Moment hierarchy for the spin-1/2 anisotropic XY model on the triangular lattice with third-neighbour bonds, J = (1, 0.4), η = 0.25

Spins 1/2 with Pauli matrices X, Y, Z sit on the infinite triangular lattice with third-neighbour bonds. Its 2D cell has one site (A), and A(1,0) is A shifted by (1,0) cells. Each cell's six bonds form two symmetry classes:
class 1, J₁ = 1: A–A(1,0), A–A(0,1), A–A(1,−1) (first neighbours, making a connected net)
class 2, J₂ = 0.4: A–A(2,0), A–A(0,2), A–A(2,−2) (third neighbours, making separate nets)
H = Σ J (XᵢXⱼ + η YᵢYⱼ) counts each bond once, with η = 0.25. Bound the ground-state energy per site, e.

Bounds and proved ranges are rounded outwards (lower ends down, upper ends up), and a tiny safety margin can shift even round values. Gaps and percentages come from the printed numbers.

Let x₁, x₂ be the means of ⟨XX⟩ over each class and y₁, y₂ those of ⟨YY⟩ over each class. Then e = 3x₁ + 1.2 x₂ + 0.75 y₁ + 0.3 y₂. One bond splits into blocks with ZZ = −1 and 1, with levels −1.25, 1.25, −0.75, 0.75 in class 1; −0.5, 0.5, −0.3, 0.3 in class 2. Term by term, e ≥ −3 × 1.25 − 3 × 0.5 = −5.2500.

Any state bounds e from above. These repeat a unit along the given cell vectors, perhaps with commuting or disjoint gates on top, so that interval arithmetic can evaluate them on the infinite lattice.
optimized unit | repeated by | e ≤
three unentangled spins | (1,1) (1,−2) | −1.47 + 10⁻⁶
three spins with 18 commuting gates exp(−iθSᶻSᶻ), one a bond, in local axes | (1,1) (1,−2) | −1.4898
one 16-site and one 2-site cluster | (4,−2) (1,4) | −1.4845
one 15-site cluster joined by three 4-site and one 3-site gate | (3,−3) (1,4) | −1.4922

The matrix ⟨P†Q⟩ over any list of operators is positive semidefinite in every state. A ground state averaged over symmetries keeps its energy, so entries can be equated under translations and 12 point operations, and many vanish or coincide by spin symmetries and time reversal. Optimizing over the remaining entries, or moments, is a semidefinite program, whose dual certificate is verified in interval arithmetic. The list is centred on A, with 1 included, and reach is the sum of an operator's sites' distances from the centre, in bonds. For example, with A, A(1,0), A(2,0), A(−1,0) as sites 0 to 3, the matrix's real part includes
P \ Q | X₀ | X₁ | X₂ | iZ₀Y₂ | iZ₀Y₃
X₀ | 1 | x₁ | x₂ | y₂ | y₁
X₁ | x₁ | 1 | x₁ | 0 | 0
X₂ | x₂ | x₁ | 1 | −⟨Z₀Z₂⟩ | 0
iZ₀Y₂ | y₂ | 0 | −⟨Z₀Z₂⟩ | 1 | ⟨Y₂Y₃⟩
iZ₀Y₃ | y₁ | 0 | 0 | ⟨Y₂Y₃⟩ | 1

rung | operators added (how many) | moments | e ≥ | relative gap to −1.4922 | uncertified x₁, x₂, y₁, y₂ | seconds
1 | X, Y, Z to reach 1 (39); H's own bond strings to reach 1 (24) | 21 | −2.2391 | 50% | −0.48, −0.48, −0.22, −0.22 | <0.1
2 | X, Y, Z to reach 4 (579); H's own bond strings to reach 3 (246) | 754 | −1.7501 | 17% | −0.33, −0.33, −0.33, −0.33 | 2
3 | other Pauli strings on bonds to reach 2 (231) | 1321 | −1.5981 | 7.1% | −0.33, −0.33, −0.21, −0.18 | 6
4 | other Pauli strings on bonds to reach 3 (861) | 2883 | −1.5971 | 7.0% | −0.33, −0.33, −0.21, −0.18 | 34

Starting from rung 3's −1.5981, each group of operators is either dropped or extended by one shell, and the extensions' gains were used to choose rung 4:
operators | e ≥ if dropped | next reach (how many) | moments | e ≥ if extended
X, Y, Z | −1.6654 | not run | – | –
H's own bond strings | −2.1001 | 4 (414) | 1831 | −1.5981
other Pauli strings on bonds | −1.7501 | 3 (861) | 2883 | −1.5971
Dropping H's own bond strings costs most, 0.502 or 474% of that rung's gap. Of the extensions that were run, that of other Pauli strings on bonds gains most, 0.001 or 0.94% of that rung's gap.

Rung 4 raises the −5.2500 found by hand to −1.5971, with a separate certificate that isn't printed. So −1.5971 ≤ e ≤ −1.4922, which is 0.0222 to 0.1271 below the unentangled state's −1.47. Diagonalizing 15 sites with periods (4,−3) (1,3) gives an uncertified −1.1555, which the upper bound rules out for the infinite lattice. Minimizing and maximizing a mean under rung 3 and e ≤ −1.4922 bounds it too.
symmetry-averaged mean | rung 4, uncertified | best trial state | proved range
x₁ | −0.331 | −0.324 | −0.334 to −0.282
x₂ | −0.330 | −0.309 | −0.334 to −0.222
y₁ | −0.209 | −0.143 | not run
y₂ | −0.176 | −0.142 | −0.284 to 0.177
XX on A–A(1,1) (2 steps) | 0.651 | not run | 0.363 to 0.960
XX on A–A(2,1) (2 steps) | −0.283 | not run | −0.460 to 0.225
XX on A–A(3,1) (3 steps) | −0.294 | not run | −0.472 to 0.065
XX on A–A(3,2) (3 steps) | −0.287 | not run | not run
XX on A–A(3,3) (4 steps) | 0.638 | not run | not run

At other values of η, rung 3 and a state with commuting gates, its repeating unit and angles chosen afresh for each row, give these bounds, beside the rung's uncertified means:
η | e ≥ | e ≤ | relative gap | x₁ | x₂ | y₁ | y₂ | XX on A–A(1,1)
−0.35 | −1.9161 | −1.7474 | 9.7% | −0.28 | −0.25 | 0.55 | 0.51 | 0.44
−0.15 | −1.5678 | −1.4525 | 7.9% | −0.32 | −0.33 | 0.33 | 0.31 | 0.56
0.05 | −1.4376 | −1.4056 | 2.3% | −0.33 | −0.33 | −0.19 | −0.16 | 0.63
0.45 | −1.7737 | −1.6339 | 8.6% | −0.32 | −0.32 | −0.23 | −0.20 | 0.64
0.65 | −1.9659 | −1.8121 | 8.5% | −0.31 | −0.31 | −0.25 | −0.22 | 0.62
1.05 | −2.4069 | −2.2257 | 8.1% | −0.28 | −0.26 | −0.29 | −0.28 | 0.54